Second-order bounds on the C8–C9 π bond order in the isoalloxazine radical anion

The isoalloxazine radical anion, C₁₀H₆N₄O₂⁻, has the SMILES O=c1nc2[nH]c3ccccc3nc-2c(=O)[nH]1 when neutral, whose order numbers its heavy atoms. It is held planar, with these (y, z) in Å: O1 (−1.49, 4.71), C2 (−0.88, 3.63), N3 (−1.49, 2.40), C4 (−0.70, 1.33), N5 (−1.35, 0.11), C6 (−0.68, −1.11), C7 (−1.35, −2.33), C8 (−0.63, −3.53), C9 (0.77, −3.50), C10 (1.44, −2.29), C11 (0.76, −1.05), N12 (1.45, 0.12), C13 (0.73, 1.28), C14 (1.42, 2.57), O15 (2.63, 2.76), N16 (0.53, 3.65). Hydrogens lie on the outer bisectors, with N–H = 1.01 Å and C–H = 1.09 Å. Ĥ is the Coulomb Hamiltonian of 19 π electrons (92 more are frozen) in 11 orbitals: π₁² π₂² π₃² π₄² π₅² π₆² π₇² π₈² π₉² π₁₀¹ of Hartree–Fock (ROHF) in 6-31G, and the lowest of the 6 virtual π combinations closest to the STO-3G space. Its rounded integrals define a finite-basis problem, not the continuum one. Energies are in Eh, with totals counted from E(ROHF) = −749.443 Eh. The spin-averaged Fock levels are π₁ −0.506, π₂ −0.461, π₃ −0.405 (23% on O15), π₄ −0.382, π₅ −0.325, π₆ −0.281 (22% on N3), π₇ −0.263 (41% on N16), π₈ −0.220 (29% on C7), π₉ −0.180 (26% on N3), π₁₀ 0.047 (56% on N12) and π₁₁ 0.310 (22% on C4). Percentages are uncertified weights of orbitals on atoms and, below, of vectors in excitations i → a of the ROHF determinant (only the largest are listed).

ψ is the lowest of 440 ²A″ states (in Cs), and A is the C8–C9 π bond order, ½(u†v + v†u) summed over spin, for their atomic p_x orbitals u and v. Operators are projected on these states. Atomic orbitals are the valence STO-3G functions, projected on all valence π orbitals, inactive ones included, and Löwdin-orthogonalized. Enclose ⟨A⟩ in ψ with a width quadratic in the error of the trial states φ: Ritz vectors in the Hartree–Fock determinant's Krylov spaces. A sharp floor under the second level may be used. Bounds are rounded outwards. Widths are taken from the printed bounds; other table entries, intermediate steps and diagnostics use unrounded values.

As exceptions, shares of the width and ratios quoted in the text come from the printed numbers. The bound s on the sine of φ's angle to ψ is rounded up.

The one-electron matrix of A has the rounded eigenvalues −0.203, 0 (×9), 0.434. Filling the unrounded ones from either end with 10 up spins and 9 down spins gives A₋ = −0.41 ≤ A ≤ A₊ = 0.87. The second ²A″ level (77% π₁₀ → π₁₁), rounded down, is β = 0.165. A verified Cholesky factorization of Ĥ − β plus a rank-one term proves that only ψ lies below it (this step needs the whole matrix, and is not timed below). Let E and a be the means in φ, r = (Ĥ − E)φ, σ = ‖r‖ and f = (A − a)φ. By Temple and Eckart, the sine of φ's angle to ψ is at most s = σ/√(σ² + (β − E)²).

For x ⊥ φ, subtracting [Ĥ, |x⟩⟨φ| − |φ⟩⟨x|] from A leaves ⟨A⟩ unchanged since ψ is an eigenstate (the hypervirial theorem). In φ, the mean becomes a′ = a − 2⟨r, x⟩ and the spread ρ = ‖f − Kx‖, where K is Ĥ − E projected off φ. Splitting ψ along and across φ then puts ⟨A⟩ between a′ ∓ 2sρ + s²(A∓ − a′ ∓ 2σ‖x‖), and solving Kx ≈ f removes the term linear in s.

Krylov 6 has E = −0.0091 and σ = 0.002443, so s = 0.002443/√(0.002443² + 0.1741²) ≈ 0.0141. It has a = 0.646684, ‖f‖ = 0.1828 and ⟨r, f⟩ = 6.51×10⁻⁵. On f, K has mean 0.40944 and root mean square 0.45203, so the best multiple is x = (0.40944/0.45203²) f = 2.00 f, with ρ = 0.1828×√(1 − (0.40944/0.45203)²) ≈ 0.0775. With x minimizing ρ among m vectors f, Kf, …:
m | ms | ρ | ‖x‖ | a′ | 2sρ | lower | upper
0 | – | 0.183 | 0 | 0.646684 | 0.00513 | 0.641 | 0.652
1 | 0.8 | 0.0775 | 0.366 | 0.646423 | 0.00217 | 0.6440 | 0.6487
2 | 4 | 0.0339 | 0.479 | 0.646255 | 0.000952 | 0.6450 | 0.6473
4 | 7 | 0.0123 | 0.533 | 0.646086 | 0.000346 | 0.64553 | 0.64648
8 | 11 | 0.00145 | 0.552 | 0.645999 | 4.08×10⁻⁵ | 0.64574 | 0.64609
16 | 15 | 1.46×10⁻⁵ | 0.552 | 0.645994 | 4.09×10⁻⁷ | 0.64578 | 0.64604

At m = 16 the bounds are 0.645994 − 4.09×10⁻⁷ − 0.000197×(1.056 + 0.0027) and 0.645994 + 4.09×10⁻⁷ + 0.000197×(0.224 + 0.0027). The two terms in ρ are then 0.31% of the width, against 93% at m = 0. The last x is 37% π₈ → π₁₁, 15% π₁₀ → π₁₁ and 10% π₆ → π₁₀, and its largest contributions to a′ − a are −0.00035 (π₁₀ → π₁₁), −0.00011 (π₉ → π₁₀) and −0.00010 (π₈ → π₁₀).

Diagonalization gives 0.645990, from which these errors are counted. Each row uses the first m within 15% of its best width, and the last column divides its width by 0.00617, the distance from ROHF's 0.65216 to the uncertified true 0.64599 (A₋ or A₊ marks a bound no better than that):
φ | dimension | σ | s | error of a | of the last a′ | width at m = 0 | m used | lower | upper | relative width
ROHF | 1 | 0.0911 | 0.484 | 0.0062 | 0.0031 | 0.64 | 4 | 0.36 | 0.74 | 62
Krylov 2 | 2 | 0.0285 | 0.163 | 0.0039 | 0.00046 | 0.16 | 8 | 0.617 | 0.654 | 6.0
Krylov 4 | 4 | 0.00518 | 0.0298 | 0.0021 | 3.9×10⁻⁵ | 0.024 | 16 | 0.6450 | 0.6463 | 0.21
Krylov 6 | 6 | 0.00244 | 0.0141 | 0.00069 | 3.9×10⁻⁶ | 0.011 | 16 | 0.64578 | 0.64604 | 0.042
Krylov 8 | 8 | 0.000792 | 0.00455 | 9.8×10⁻⁵ | 3.0×10⁻⁷ | 0.0034 | 16 | 0.645968 | 0.645996 | 0.0045

From Krylov 2 to Krylov 8, s falls 36-fold, the plain width 47-fold and the corrected one 1300-fold. The ROHF value, 0.6521635, is first excluded by Krylov 4, and Krylov 8 proves that correlation in this space lowers ⟨A⟩ by 0.006167 to 0.006196. Of the uncertified shift, −0.00617, changes of occupation (chiefly π₆ −0.005, π₈ −0.004, π₉ −0.006, π₁₀ +0.004 and π₁₁ +0.017) supply −0.00274. The other −0.00343 is off-diagonal, A_pq times the density matrix, with its largest terms from π₁₀–π₁₁ (2×0.0358×(−0.0123) ≈ −0.00088), π₈–π₁₁ (2×0.0874×(−0.00492) ≈ −0.00086) and π₆–π₉ (2×0.105×(−0.00381) ≈ −0.00080).